The best order of 6 unequal ions in a linear harmonic trap

6 classical particles move on the x axis: 2 of kind A (charge q = 1, trap energy 0.5x²), 2 of kind B (charge q = 2, trap energy x²) and 2 of kind C (charge q = 4, trap energy 2x²). A pair at distance r adds qq′/r. Find the order in the ground state, and enclose its energy E₀.

Bounds, including the cost of other orders, are rounded outwards (lower ones down, upper ones up), and the closest rival's energy down and its slack up. Percentages come from the printed bounds.

Clusters first. Write each trap energy as kx²/2. The k total 14, so Lagrange's identity bounds the trap energy below by Σ_pairs kk′r²/28, and each pair can be minimized alone.
pair | number | energy | best r | minimum
AA | 1 | (1/28)r² + 1/r | 2.41 | 0.6224
AB | 4 | (1/14)r² + 2/r | 2.41 | 1.2447
AC | 4 | (1/7)r² + 4/r | 2.41 | 2.4895
BB | 1 | (1/7)r² + 4/r | 2.41 | 2.4895
BC | 4 | (2/7)r² + 8/r | 2.41 | 4.9790
CC | 1 | (4/7)r² + 16/r | 2.41 | 9.9579
So E₀ ≥ 47.92. The sum of a triple's three such pair energies has the minimum (certified as below) ABA 3.393 (×2), ACA 5.935 (×2), ABB 5.470 (×2), ACB 9.324 (×8), ACC 16.002 (×2), BCB 13.571 (×2), BCC 21.882 (×2). Each pair lies in 4 triples, and dividing the total by 4 gives E₀ ≥ 51.77. The 15 clusters of 4, divided by 6, give 55.07. The 6 clusters of 5, divided by 4, give 57.85.

In a fixed order each pair energy is convex in x′ − x, so it lies above its tangent at trial positions, a constant force qq′/r². The particles then decouple. With G the net force on one from the others, minimizing kx²/2 − Gx gives E ≥ E_trial − Σ (kx − G)²/(2k) for that whole order. Take ABCCBA at −3.07, −2.05, −0.75, 0.75, 2.05, 3.07. For each later particle, a row gives the distance, the pair energy and the force on that particle.
A₁ | 1.02, 1.96078, 1.922 | 2.32, 1.72414, 0.743 | 3.82, 1.04712, 0.274 | 5.12, 0.39063, 0.076 | 6.14, 0.16287, 0.027
B₂ | 1.3, 6.15385, 4.734 | 2.8, 2.85714, 1.02 | 4.1, 0.97561, 0.238 | 5.12, 0.39063, 0.076
C₃ | 1.5, 10.66667, 7.111 | 2.8, 2.85714, 1.02 | 3.82, 1.04712, 0.274
C₄ | 1.3, 6.15385, 4.734 | 2.32, 1.72414, 0.743
B₅ | 1.02, 1.96078, 1.922
particle | G | kx | slack
A₁ | −3.042 | −3.07 | 0.00039
B₂ | −4.146 | −4.1 | 0.00053
C₃ | −2.928 | −3 | 0.00065
C₄ | 2.928 | 3 | 0.00065
B₅ | 4.146 | 4.1 | 0.00053
A₆ | 3.042 | 3.07 | 0.00039
The rows' pair energies sum to 5.28554 + 10.37723 + 14.57093 + 7.87799 + 1.96078, and the trap adds 20.07990. The minimum for ABCCBA is therefore in [60.1492, 60.1524].

trial for ABCCBA | lower | upper | gap/E₀
equal spacing 1.2 from −3, matched to the equilibrium | 53.9 | 61.3 | 12%
equilibrium rounded to 0.1 | 59.0 | 60.3 | 2.2%
equilibrium rounded to 0.01 | 60.1492 | 60.1524 | 0.0053%
equilibrium rounded to 0.001 | 60.152022 | 60.152038 | 2.7×10⁻⁵%
Measured from the final upper bound, the cluster bounds leave 20%, 14%, 8.4% and 3.8%.

The closest rival, AACCBB, taken at −3.1, −2.29, −1.15, 0.35, 1.59, 2.7, has the unbalanced forces 0.037, −0.051, 0.013, −0.03, 0.066, −0.025, so it can't go below its energy less its slack, 60.415 − 0.004 = 60.411. Certifying all 48 orders (up to reflection) at their equilibria, in interval arithmetic, took 0.09 s. The table has the lowest 14 and the highest two.
rank | order | spacings | E, at least
1 | ABCCBA | 1.01, 1.30, 1.50, 1.30, 1.01 | 60.152036
2 | AACCBB | 0.80, 1.14, 1.50, 1.24, 1.11 | 60.415
3 | ABCCAB | 1.01, 1.30, 1.49, 1.07, 0.90 | 60.416
4 | AABCCB | 0.78, 0.85, 1.23, 1.50, 1.43 | 60.490
5 | ABBCCA | 0.99, 1.00, 1.20, 1.53, 1.34 | 60.524
6 | ABCBCA | 1.01, 1.29, 1.19, 1.23, 1.33 | 60.569
7 | ABACCB | 0.99, 0.81, 1.01, 1.50, 1.43 | 60.609
8 | AACBCB | 0.80, 1.13, 1.20, 1.20, 1.42 | 60.658
9 | ABCACB | 1.01, 1.29, 1.00, 1.01, 1.41 | 60.672
10 | BACCAB | 0.90, 1.07, 1.49, 1.07, 0.90 | 60.682
11 | ACACBB | 1.33, 1.03, 1.00, 1.23, 1.10 | 60.836
12 | ACBCAB | 1.33, 1.22, 1.19, 1.06, 0.90 | 60.838
13 | ACCBAB | 1.34, 1.53, 1.19, 0.79, 0.87 | 60.840
14 | ACCABB | 1.34, 1.52, 0.98, 0.77, 1.08 | 60.913
47 | CAABBC | 1.00, 0.56, 0.70, 0.89, 1.24 | 63.10
48 | CBAABC | 1.22, 0.70, 0.54, 0.70, 1.22 | 63.24
The first equilibrium's energy is at most 60.152037. So 60.152036 ≤ E₀ ≤ 60.152037, and the ground state is ABCCBA. Any inequivalent order costs at least 0.26 more, about 0.43% of E₀.